Whole electrons as constraints: H₂SiSiH⁻ as the Si1–Si2 bond stretches, (8e, 7o)

The model geometry is planar Cs, with these bond lengths in Å: Si1–Si2 2.19; Si1–H1 1.55; Si2–H2 1.52; Si2–H3 1.51. Angles: H2–Si2–Si1 131°, H3–Si2–Si1 125°, H1–Si1–Si2 89°. Dihedral: H2–Si2–Si1–H1 0°. From there Si1–Si2 is set to r = 2.19, 4.4, 5.5 and 7 Å, the pieces moving rigidly. At each point H is the Coulomb Hamiltonian of 8 electrons in the 7 active orbitals of a ¹A′ CASSCF/cc-pVDZ solution, with 12 inner orbitals (10 a′, 2 a″) kept full. This finite model is defined by its integrals in double precision, and its lower bounds say nothing about the continuum.

The active orbitals are rotated to diagonalize their Löwdin population on one side of the bond, A (Si1 and H1), assigned to A if that exceeds ½, and made natural within each side. At 7 Å, A has orbitals 1, 2 and 3 of these (Cs labels):
1 (a′): on Si1; Si1 3s 75%, Si1 3p 24%
2 (a″): Si1 3pπ
3 (a′): Si1 3p
4 (a′): on Si2; Si2 3s 75%, Si2 3p 19%
5 (a′): σ(Si2–H3); H3 1s 56%, Si2 3p 40%
6 (a″): Si2 3pπ
7 (a′): σ*(Si2–H3); Si2 3p 43%, H3 1s 39%

E(r) is H's lowest singlet eigenvalue, in millihartree (mEh) from −579.598 hartree, and the stretching energy is E(7 Å) − E(2.19 Å). Do the density-matrix lower bounds share out fractions of an electron, and what does it buy to forbid that?

Energy bounds are rounded outwards (lower ones down, upper ones up). The gaps and percentages that follow come from the printed numbers, and are rounded up where marked ≤.

⟨H⟩ is linear in the one- and two-electron density matrices (the moments), so its minimum under conditions that every state obeys is a lower bound, here certified in interval arithmetic. The minimizing moments are called the optimum. With annihilators a, occupations n = a†a and their total N, ⟨B†B⟩ ≥ 0 for any linear combination B of monomials aa (D), a†a† (Q) or a†a (G). For aaa (T1) or a†aa (T2), the three-electron terms cancel in ⟨B†B + BB†⟩ ≥ 0. The moments are spin-invariant, and obey the sum rules ⟨X(N − 8)⟩ = ⟨XS_z⟩ = 0 for X = 1 or a†a.

A count K, meaning a sum of occupations with integer coefficients, has integer eigenvalues, so ⟨(K − j)(K − j − 1)⟩ ≥ 0 for every whole j. This cut is linear in the moments. It says that if ⟨K⟩ has the fractional part f, then K's variance is at least f(1 − f), where G only asks for 0.

Full CI gives a numerically exact trial state Ψ, and a stretching energy of 117.644 mEh. Each lower bound below is followed by its gap to the trial energy, as a share of that. N_A counts the active electrons on A, and is listed by its mean and variance (rounded and uncertified). A ! marks a variance that no state could have.
r | E ≤ | N_A in Ψ | E ≥ by DQG | its N_A | E ≥ by DQG+T1+T2 | its N_A
2.19 Å | −0.187 | 3.724, 0.599 | −6.50 (5.4%) | 3.723, 0.571 | −0.344 (0.13%) | 3.724, 0.596
4.4 Å | 104.863 | 3.375, 0.238 | 92.20 (11%) | 3.419, 0.136 ! | 104.399 (0.39%) | 3.379, 0.229 !
5.5 Å | 113.430 | 3.010, 0.010 | 104.13 (7.9%) | 3.154, 0.017 ! | 113.386 (0.037%) | 3.012, 0.011
7 Å | 117.457 | 3.000, 0.000 | 104.58 (11%) | 3.197, 0.011 ! | 117.438 (0.016%) | 3.001, 0.000
So at 7 Å, DQG shares the charge between the sides as no state or mixture of states could.

At 7 Å, Ψ has the leading weights |2102210⟩ 0.955, |0122210⟩ 0.030, |2102012⟩ 0.0099, |1112210⟩ 0.0018 (digits are occupations), and the mean occupations 1.94, 1.00, 0.06, 2.00, 1.98, 1.00, 0.02. The DQG optimum has 1.93, 1.15, 0.12, 1.96, 1.94, 0.88, 0.03. A search over coefficients 0 and ±1 now adds, at first one at a time, cuts that are violated by over 0.001 (n with no arrow counts both spins). Each line describes the optimum under the cuts above it, only the first few are shown, and a sum marked ≈ was taken before rounding. From DQG, each line's cut is the best of up to six tried, except an opening one for N_A.

From DQG, where E ≥ 104.58:
K = N_A = n₁ + n₂ + n₃ has the mean 1.929 + 1.148 + 0.120 ≈ 3.197 and, from its terms' variances and covariances, the variance 0.136 + 0.131 + 0.200 + 2(0.008 − 0.132 − 0.104) ≈ 0.011, below 0.197×0.803 = 0.158 (in Ψ, 3.000 and 0.000). Imposing ⟨(K − 3)(K − 4)⟩ ≥ 0 gives E ≥ 113.78, with 71% of the gap closed.
K = n₁↑ + n₆↑ − n₁↓ has the mean 0.501 and the variance 0.229, below 0.501×0.499 = 0.250 (in Ψ, 0.500 and 0.251). Imposing ⟨K(K − 1)⟩ ≥ 0 gives E ≥ 114.56, with 78% of the gap closed so far.
K = n₅ + n₆ + n₇ − n₁↑ − n₂ − n₃ has the mean 0.963 and the variance 0.010, below 0.963×0.037 = 0.036 (in Ψ, 0.970 and 0.033). Imposing ⟨K(K − 1)⟩ ≥ 0 gives E ≥ 114.66, with 78% of the gap closed so far.
K = n₁↑ + n₂↓ + n₃↑ − n₅↑ − n₇↑ has the mean 0.503 and the variance 0.239, below 0.503×0.497 = 0.250 (in Ψ, 0.499 and 0.253). Imposing ⟨K(K − 1)⟩ ≥ 0 gives E ≥ 114.84, with 80% of the gap closed so far.

At 4.4 Å, the orbitals are 1 [on Si1, a′], 2 [Si1 3pπ, a″], 3 [Si1 3p, a′], 4 [σ(Si2–H3), a′], 5 [on Si2, a′], 6 [Si2 3pπ, a″] and 7 [σ*(Si2–H3), a′], with the first 3 on A. Ψ has the leading weights |2102210⟩ 0.610, |2112110⟩ 0.361, |2202200⟩ 0.0061, |2100212⟩ 0.0048, and the mean occupations 1.99, 1.00, 0.38, 1.98, 1.63, 1.00, 0.02. The DQG optimum has 1.98, 1.06, 0.38, 1.97, 1.63, 0.95, 0.03.

From DQG, where E ≥ 92.20:
K = N_A = n₁ + n₂ + n₃ has the mean 1.980 + 1.060 + 0.379 ≈ 3.419 and, from its terms' variances and covariances, the variance 0.040 + 0.067 + 0.257 + 2(−0.015 − 0.031 − 0.068) ≈ 0.136, below 0.419×0.581 = 0.243 (in Ψ, 3.375 and 0.238). Imposing ⟨(K − 3)(K − 4)⟩ ≥ 0 gives E ≥ 98.94, with 53% of the gap closed.
K = n₁↓ + n₂ + n₄↑ + n₆ has the mean 3.9817 and the variance 0.0097, below 0.9817×0.0183 = 0.0180 (in Ψ, 3.9850 and 0.0163). Imposing ⟨(K − 3)(K − 4)⟩ ≥ 0 gives E ≥ 98.98, with 54% of the gap closed so far.
K = n₁↑ + n₂↓ + n₄↓ − n₁↓ − n₄↑ has the mean 0.5051 and the variance 0.2451, below 0.5051×0.4949 = 0.2500 (in Ψ, 0.5021 and 0.2525). Imposing ⟨K(K − 1)⟩ ≥ 0 gives E ≥ 99.01, with 54% of the gap closed so far.

From DQG+T1+T2, where E ≥ 104.399:
K = N_A = n₁ + n₂ + n₃ has the mean 3.3789 and the variance 0.2292, below 0.3789×0.6211 = 0.2353 (in Ψ, 3.3752 and 0.2379). Imposing ⟨(K − 3)(K − 4)⟩ ≥ 0 gives E ≥ 104.458, with 13% of the gap closed.

The lower bounds after up to 34 such cuts each (at most 12 a round), with the share of each gap that the cut for N_A alone closes, and that all of them close (– if the search found none violated by over 0.001, or there was no gap):
r | DQG and cuts | N_A alone | all cuts | DQG+T1+T2 and cuts | N_A alone | all cuts
2.19 Å | −6.50 (5.4%) | – | – | −0.344 (0.13%) | – | –
4.4 Å | 99.08 (4.9%) | 53% (E ≥ 98.94) | 54% | 104.458 (0.34%) | 13% (E ≥ 104.458) | 13%
5.5 Å | 110.19 (2.8%) | 57% (E ≥ 109.39) | 65% | 113.386 (0.037%) | – | –
7 Å | 115.27 (1.9%) | 71% (E ≥ 113.78) | 83% | 117.455 (≤ 0.0018%) | 89% (E ≥ 117.455) | 89%

At 7 Å, DQG with cuts (16 s, the whole search included) is still looser than DQG+T1+T2 without (4.5 s). In this orbital space the stretching energy is at least 104.58 − (−0.187) = 104.767 mEh by DQG, and at least 117.455 − (−0.187) = 117.642 by DQG+T1+T2 and cuts.